A two-electron quantum dot, between two solvable couplings

Two electrons in ℝ² have H = ½(p₁² + p₂² + r₁² + r₂²) + V in oscillator units, with V = 14/r at distance r. In effective atomic units that is ω = 1/196. E is the lowest level with relative angular momentum 3 (a triplet) and an unexcited centre of mass.

Bounds are rounded outwards (lower ones down, upper ones up), and λ's fraction of the way between the solvable couplings is rounded down. Relative errors come from the printed numbers.

Write the state as f(r) times the free r³ exp(−r²/4). On f, H = 5 + K + V, and means ⟨…⟩ have the weight r⁷ exp(−r²/2). Here Krᵏ = k rᵏ − k(k + 6) rᵏ⁻². With V = λ/r and ε = E − 5, f = Σcₖrᵏ needs k(k + 6)cₖ = λcₖ₋₁ + (k − 2 − ε)cₖ₋₂, with c₀ = 1.

To end at degree 4 the series needs ε = 4, and then c₁ = (1/7)λ, c₂ = −1/4 + (1/112)λ², c₃ = −(19/756)λ + (1/3024)λ³, c₄ = 1/80 − (13/12096)λ² + (1/120960)λ⁴ and c₅ = (569/831600)λ − (17/665280)λ³ + (1/6652800)λ⁵. The largest zero of c₅, λ² = 85 + √2673, λ ≈ 11.69192, gives the nodeless ground state f ≈ 1 + 1.670r + 0.9705r² + 0.2347r³ + 0.02007r⁴.

To end at degree 5 the series needs ε = 5, and then c₁ = (1/7)λ, c₂ = −5/16 + (1/112)λ², c₃ = −(11/336)λ + (1/3024)λ³, c₄ = 3/128 − (1/672)λ² + (1/120960)λ⁴, c₅ = (239/147840)λ − (13/332640)λ³ + (1/6652800)λ⁵ and c₆ = −1/3072 + (17/394240)λ² − (1/1520640)λ⁴ + (1/479001600)λ⁶. The largest zero of c₆, λ ≈ 15.06836, gives likewise f ≈ 1 + 2.153r + 1.715r² + 0.6381r³ + 0.1118r⁴ + 0.007417r⁵.

ε(λ) is concave, being a minimum of linear functions, and λ = 14 lies at least 0.68358 of the way from 11.69192 to 15.06836, so ε ≥ 4 + 0.68358 ≥ 4.6835. The two exact states, used as trial states, give the tangents 4 + 2.30808 × 0.304123 ≤ 4.7020 and 5 − 1.06836 × 0.288687 ≤ 4.6916, whose slopes are their means of 1/r. The chord can be rescaled. Give the first problem 0.32 of the relative kinetic energy and 0.304 of the trap, and the second the rest. They use 11.69192(0.32³ × 0.304)^¼ + 15.06836(0.68³ × 0.696)^¼ ≈ 14.0000 of λ, so ε ≥ 8√(0.32 × 0.304) + 9√(0.68 × 0.696) − 4 ≥ 4.6867.

At λ = 14 itself, take ε = 4.678, the best from a scan, and stop at degree 5, working with exact coefficients and rounding only for display:
f ≈ 1 + 2r + 1.4576r² + 0.48336r³ + 0.071588r⁴ + 0.0034756r⁵
(K + V − 4.678)f ≈ 0.0001214r⁴ + 0.001119r⁵.
Both are positive, so Barta gives ε ≥ 4.678.
With 4.83 and degree 4:
f ≈ 1 + 2r + 1.4481r² + 0.46718r³ + 0.061057r⁴
(K + V − 4.83)f ≈ −0.0001377r³ − 0.05068r⁴.
Their signs differ everywhere, so the mean energy is lower and ε ≤ 4.83.

⟨Krᵏ⟩ = 0 and ⟨r⟩ = μ = (35/16)√(π/2) ≈ 2.741625 give ⟨r²⟩ = 8, ⟨r³⟩ = 9μ, ⟨r⁴⟩ = 80, ⟨r⁵⟩ = 99μ, ⟨r⁶⟩ = 960, ⟨r⁷⟩ = 1287μ and ⟨r⁸⟩ = 13440, and so on. So Barta's unrounded f has ⟨f²⟩ ≈ 1894.1, mean 4.678 + 0.01116482 and variance 2.524×10⁻⁵. The series ends at degree 6 with one change of sign at λ ≈ 12.20, where the second level is therefore at least 6, and it rises with λ, so Temple subtracts 2.524×10⁻⁵/(6 − 4.68916482).

Against the estimate ε ≈ 4.68915106 from 14 powers:
method | ε | relative error
chord | ≥ 4.6835 | 0.12%
rescaled chord | ≥ 4.6867 | 0.052%
series of degree 5 | ≥ 4.678 | 0.24%
Temple | ≥ 4.6891455 | 0.00012%
better tangent | ≤ 4.6916 | 0.052%
series of degree 4 | ≤ 4.83 | 3.0%
mean of Barta's f | ≤ 4.689165 | 0.00030%
Hence 9.6891455 ≤ E ≤ 9.689165.